Li₃H⁹⁺ as an irregular cluster: a lower bound from the local energy of a combination of Slater functions

An electron moves around these fixed nuclei, with positions (x, y, z) in bohr:
  1: charge 1 at (0.1, 0.2, −0.7)
  2: charge 3 at (−0.8, −0.5, −0.1)
  3: charge 3 at (0.9, −0.3, 0)
  4: charge 3 at (−0.2, 0.7, 0.1)
E is the ground-state energy. In atomic units, without the constant repulsion between the nuclei, H = −∇²/2 + V, where V is the sum over the nuclei of −(charge)/(distance from the nucleus). Write Δ for ∇².
A variational calculation with many Gaussians gives E ≈ −10.264 (computed). The task is to prove a lower bound without a basis set.

Terms that are alike share a coefficient, and are written as sums:
  Σ is over all the nuclei
  Σ_A is over nucleus 1
  Σ_B is over nucleus 2
  Σ_D is over nucleus 4
  Σ_K is over the pair (1, 4), 0.99 apart
  Σ_L is over the pair (1, 3), 1.2 apart
  Σ_N is over the pair (2, 4), 1.4 apart
  Σ_O is over the pair (3, 4), 1.5 apart
  Σ_P is over the pair (2, 3), 1.7 apart
  Σ_T is over the triple (1, 2, 4)
  Σ_U is over the triple (1, 3, 4)
Inside a sum, a, b and d are the electron's distances from the first, second and third nucleus. So |∇a| = 1 and Δa = 2/a, and c = ∇a·∇b is the cosine of the angle between the directions to the two nuclei. Also r² = x² + y² + z².

For a positive function P, which may have cusps but no kink across a surface, the local energy of φ = P is
  W = Hφ/φ = V − ΔP/(2P).
For any state ψ, integration by parts gives ⟨ψ|H − W|ψ⟩ = ∫|∇ψ − ψ∇φ/φ|²/2 ≥ 0, so E ≥ inf W (Barta's inequality). If P is a linear combination of fixed functions, W ≥ a given bound is one linear constraint on the coefficients for each point, so the best bound comes from linear programs, and needs no integrals. Only a few constraints are active. Adding a multiple of f to P changes W at the rate ((V − W)f − Δf/2)/P. The sum of these rates, weighted by the active constraints' Lagrange multipliers, is the rate at which the best bound starts to change, so it gives the coefficient's sign. The exception is an f that outgrows P far away, as a negative coefficient would then make P negative. Limits are for ε → 0⁺. Where W diverges, the constraint is that its leading coefficient is not negative, and the rates are those of that coefficient. The rates use the printed coefficients. Multipliers and optimized values are only computed. The multipliers add up to 1, apart from those where W diverges, and negligible ones are left out. “Proved” means that P > 0 and W ≥ the bound were verified for all configurations by interval arithmetic on boxes, with 1/r as a coordinate far away, and with each pole bounded through its coefficient. Proved bounds are rounded down, and the gaps and their percentages come from the bounds and E as printed.

Far away, W tends to −k²/2 if P falls off as exp(−kr), so the bound can only approach E if k ≤ √(−2E) ≈ 4.53. Start with equal orbitals on all the nuclei, P = Σ(exp(−3.9a)). At a nucleus, W has a pole with coefficient 3.9/P minus the charge. For one nucleus of each kind:
  nucleus 1: P ≈ 1.038, coefficient 2.757
  nucleus 2: P ≈ 1.013, coefficient 0.850
  nucleus 3: P ≈ 1.014, coefficient 0.846
  nucleus 4: P ≈ 1.029, coefficient 0.790
No pole is negative, and E ≥ −14.6 is proved, which leaves a gap of 4.3 to the computed E. W is lowest at (−0.17, −0.03, 0.01), 0.74 from nucleus 4, which is constraint (1).

Each new term comes from a scan of simple ones, with exponents and constants sized from the variational calculation. Every candidate in turn is added, with all the coefficients roughly optimized, and is set aside if that fails or makes them very large. One of the rest is picked by how close its bound comes to the computed E, with a penalty for a long formula. The other candidates shown are sampled afterwards, favouring those that gain, but leaving out any that beat it or nearly tie. Pairs of the candidates shown are tried too, though some may be skipped. A pair is kept only if it looks clearly better than those tried that include the term picked and have no tiny coefficient. The search also tries dropping a term that it added earlier. These tries are reported only when they are adopted.

Round 1. About 220 candidates are tried for a term βf, including these:
  f = Σ_K(a² exp(−3.9b)), Δf = Σ_K((6 − 7.8a²/b + 15.21a² − 15.6ac) exp(−3.9b)). It outgrows P far away, so β ≥ 0.
  f = Σ_K((b − a) exp(−3.9b)), Δf = Σ_K((−2/a + 2/b − 7.8(b − a)/b + 7.8(c − 1) + 15.21(b − a)) exp(−3.9b)).
  f = Σ_O((a + b)² exp(−1.95a − 1.95b)), Δf = Σ_O((4(a + b)/a − 3.9(a + b)²/a + 4(a + b)/b − 3.9(a + b)²/b + 4(1 + c) − 15.6(1 + c)(a + b) + 7.605(1 + c)(a + b)²) exp(−1.95a − 1.95b)). It outgrows P far away, so β ≥ 0.
  f = exp(−3.9√(1 + r²)), Δf = (15.21r²/(1 + r²) + 3.9r²/((1 + r²)√(1 + r²)) − 11.7/√(1 + r²)) exp(−3.9√(1 + r²)).
  f = Σ_K((a + b)² exp(−1.95a − 1.95b)), Δf = Σ_K((4(a + b)/a − 3.9(a + b)²/a + 4(a + b)/b − 3.9(a + b)²/b + 4(1 + c) − 15.6(1 + c)(a + b) + 7.605(1 + c)(a + b)²) exp(−1.95a − 1.95b)). It outgrows P far away, so β ≥ 0.
With all the coefficients optimized again:
  f | rate at (1) | best β | bound
  Σ_K(a² exp(−3.9b)) | −0.62 | no gain (meaning under about 1% of what is left to gain)
  Σ_K((b − a) exp(−3.9b)) | 1.1 | 0.43 | −14.2
  Σ_O((a + b)² exp(−1.95a − 1.95b)) | 2.6 | 2.1 | −12.9
  exp(−3.9√(1 + r²)) | 0.97 | 12 | −12.6
  Σ_K((a + b)² exp(−1.95a − 1.95b)) | 3.6 | 0.65 | −13.5
Keep exp(−3.9√(1 + r²)), so that P = Σ(exp(−3.9a)) + β exp(−3.9√(1 + r²)).
With β = 10, E ≥ −12.7 is proved, which leaves a gap of 2.4.
At the optimum, the active constraint is:
  (1) (−0.14, 0.49, −0.13), 0.32 from nucleus 4: multiplier 1

Round 2. About 220 candidates are tried for a term γf, including these:
  f = Σ_A(exp(−3.9a)), Δf = Σ_A((15.21 − 7.8/a) exp(−3.9a)).
  f = Σ_N((a + b)² exp(−1.95a − 1.95b)), Δf = Σ_N((4(a + b)/a − 3.9(a + b)²/a + 4(a + b)/b − 3.9(a + b)²/b + 4(1 + c) − 15.6(1 + c)(a + b) + 7.605(1 + c)(a + b)²) exp(−1.95a − 1.95b)). It outgrows P far away, so γ ≥ 0.
  f = Σ_P((a − b)² exp(−1.95a − 1.95b)), Δf = Σ_P((4(a − b)/a − 3.9(a − b)²/a − 4(a − b)/b − 3.9(a − b)²/b + 4(1 − c) + 7.605(1 + c)(a − b)²) exp(−1.95a − 1.95b)).
  f = Σ_B(a exp(−6a)), Δf = Σ_B((2/a − 24 + 36a) exp(−6a)).
  f = Σ_P(exp(−3.9b)/(2 + a)), Δf = Σ_P((−7.8/(b(2 + a)) + 15.21/(2 + a) − 2/(a(2 + a)²) + 7.8c/(2 + a)² + 2/(2 + a)³) exp(−3.9b)).
With all the coefficients optimized again:
  f | rate at (1) | best γ | bound
  Σ_A(exp(−3.9a)) | −0.70 | −0.94 | −11.91
  Σ_N((a + b)² exp(−1.95a − 1.95b)) | −0.081 | no gain
  Σ_P((a − b)² exp(−1.95a − 1.95b)) | −0.029 | −1.2 | −12.59
  Σ_B(a exp(−6a)) | −0.022 | no gain
  Σ_P(exp(−3.9b)/(2 + a)) | −0.029 | −1.2 | −12.59
Keep Σ_A(exp(−3.9a)), so that P = Σ(exp(−3.9a)) + β exp(−3.9√(1 + r²)) + γ Σ_A(exp(−3.9a)).
With γ = −0.94 and β = 11, E ≥ −11.92 is proved, which leaves a gap of 1.7.
At the optimum, the active constraints are:
  (1) (−0.2, 0.45, −0.11), 0.33 from nucleus 4: multiplier 0.79
  (2) (−0.68, −0.04, −0.1), 0.48 from nucleus 2: multiplier 0.2
  (3) (0.07, 0.23, −0.57), 0.14 from nucleus 1: multiplier 0.01

Round 3. About 220 candidates are tried for a term δf, including these:
  f = Σ_K(exp(−3.9a)/(0.5 + b)), Δf = Σ_K((−7.8/(a(0.5 + b)) + 15.21/(0.5 + b) − 2/(b(0.5 + b)²) + 7.8c/(0.5 + b)² + 2/(0.5 + b)³) exp(−3.9a)).
  f = Σ_D(a exp(−3.9a)), Δf = Σ_D((2/a − 15.6 + 15.21a) exp(−3.9a)). It outgrows P far away, so δ ≥ 0.
  f = Σ_K(a² exp(−3.9b)). It outgrows P far away, so δ ≥ 0.
  f = x exp(−3.9√(1 + r²))/(1 + r²), Δf = (−19.5x/((1 + r²)√(1 + r²)) − 10x/(1 + r²)² + 15.21r²x/(1 + r²)² + 19.5r²x/((1 + r²)²√(1 + r²)) + 8r²x/(1 + r²)³) exp(−3.9√(1 + r²)).
  f = Σ_T(exp(−1.3a − 1.3b − 1.3d)).
  f = Σ_A(a² exp(−6a)), Δf = Σ_A((6 − 36a + 36a²) exp(−6a)).
  f = Σ_L(exp(−1.95a − 1.95b)/(a + b)), Δf = Σ_L((−3.9/(a(a + b)) − 3.9/(b(a + b)) + 7.605(1 + c)/(a + b) − 2/(a(a + b)²) − 2/(b(a + b)²) + 7.8(1 + c)/(a + b)² + 4(1 + c)/(a + b)³) exp(−1.95a − 1.95b)).
With all the coefficients optimized again:
  f | rates at (1), (2), (3) | weighted sum | best δ | bound
  Σ_K(exp(−3.9a)/(0.5 + b)) | 0.060, −0.26, 42 | 0.42 | 0.21 | −11.88
  Σ_D(a exp(−3.9a)) | 0.68, −0.072, −0.58 | 0.52 | 0.14 | −11.88
  Σ_K(a² exp(−3.9b)) | −4.5, −0.33, −0.71 | −3.6 | no gain
  x exp(−3.9√(1 + r²))/(1 + r²) | −0.023, −0.070, 0.0068 | −0.032 | −3.7 | −11.84
  Σ_T(exp(−1.3a − 1.3b − 1.3d)) | 0.43, 0.60, 2.0 | 0.48 | 0.80 | −11.63
  Σ_A(a² exp(−6a)) | −0.035, −0.031, −2.1 | −0.055 | no gain
  Σ_L(exp(−1.95a − 1.95b)/(a + b)) | −0.15, −0.050, 3.9 | −0.090 | no gain
Keep Σ_T(exp(−1.3a − 1.3b − 1.3d)), so that P = Σ(exp(−3.9a)) + β exp(−3.9√(1 + r²)) + γ Σ_A(exp(−3.9a)) + δ Σ_T(exp(−1.3a − 1.3b − 1.3d)).
With δ = 0.8, γ = −0.96 and β = 10, E ≥ −11.64 is proved, which leaves a gap of 1.4.
At the optimum, the active constraints are:
  (1) (0.616, −0.036, −0.162), 0.42 from nucleus 3: multiplier 0.633
  (2) (−0.097, 0.459, −0.01), 0.28 from nucleus 4: multiplier 0.36
  (3) (0.15, 0.19, −0.62), 0.095 from nucleus 1: multiplier 0.007

Round 4. So far k = 3.9. Try other values in P = Σ(exp(−ka)) + β exp(−k√(1 + r²)) + γ Σ_A(exp(−ka)) + δ Σ_T(exp(−ka/3 − kb/3 − kd/3)), with k/3 rounded up to two digits, optimizing the coefficients for each:
  k = 3.2: −11.82
  k = 3.6: −11.56
  k = 3.9: −11.63
  k = 4.2: −11.84
  k = 4.5: −12.21
Keep k = 3.6, so that P = Σ(exp(−3.6a)) + β exp(−3.6√(1 + r²)) + γ Σ_A(exp(−3.6a)) + δ Σ_T(exp(−1.2a − 1.2b − 1.2d)).
With δ = 1, γ = −0.96 and β = 5, E ≥ −11.57 is proved, which leaves a gap of 1.3.

Round 5. About 210 candidates are tried for a term ηf, including these:
  f = Σ_K(b exp(−3.6a)), Δf = Σ_K((2/b − 7.2b/a + 12.96b − 7.2c) exp(−3.6a)). It outgrows P far away, so η ≥ 0.
  f = Σ_L((b² − a²) exp(−6b)), Δf = Σ_L((12a²/b − 36b − 36a² + 24ac + 36b²) exp(−6b)).
  f = Σ_U(exp(−1.2a − 1.2b − 1.2d)).
  f = Σ_U((a + b + d) exp(−1.2a − 1.2b − 1.2d)). It outgrows P far away, so η ≥ 0.
  f = Σ_K(a² exp(−3.6b)), Δf = Σ_K((6 − 7.2a²/b + 12.96a² − 14.4ac) exp(−3.6b)). It outgrows P far away, so η ≥ 0.
  f = Σ_O(exp(−1.8a − 1.8b)), Δf = Σ_O((−3.6/a − 3.6/b + 6.48(1 + c)) exp(−1.8a − 1.8b)).
With all the coefficients optimized again:
  f | best η | bound
  Σ_K(b exp(−3.6a)) | no gain
  Σ_L((b² − a²) exp(−6b)) | 0.11 | −11.46
  Σ_U(exp(−1.2a − 1.2b − 1.2d)) | 1.6 | −11.29
  Σ_U((a + b + d) exp(−1.2a − 1.2b − 1.2d)) | 0.82 | −11.45
  Σ_K(a² exp(−3.6b)) | no gain
  Σ_O(exp(−1.8a − 1.8b)) | 1.9 | −11.19
Keep Σ_O(exp(−1.8a − 1.8b)), so that P = Σ(exp(−3.6a)) + β exp(−3.6√(1 + r²)) + γ Σ_A(exp(−3.6a)) + δ Σ_T(exp(−1.2a − 1.2b − 1.2d)) + η Σ_O(exp(−1.8a − 1.8b)).
With η = 2, δ = 2.5, γ = −0.97 and β = 1.3, E ≥ −11.2 is proved, which leaves a gap of 0.94.

So far, P = Σ(exp(−3.6a)) + 1.3 exp(−3.6√(1 + r²)) − 0.97 Σ_A(exp(−3.6a)) + 2.5 Σ_T(exp(−1.2a − 1.2b − 1.2d)) + 2 Σ_O(exp(−1.8a − 1.8b))
gives E ≥ −11.2. The gap is 9.1% of the binding energy, −E.

The search went further. Those steps are left out, as each gained little or was not proved, but they did lead to a better bound. The best one proved is E ≥ −11.11, which leaves a gap of 0.85, and comes from
  P = Σ(exp(−3.6a)) + 2.5 exp(−3.6√(1 + r²)) − 0.95 Σ_A(exp(−3.6a)) + 2 Σ_T(exp(−1.2a − 1.2b − 1.2d)) + 2 Σ_O(exp(−1.8a − 1.8b)) + 0.7 Σ_N(exp(−1.8a − 1.8b)/(a + b)).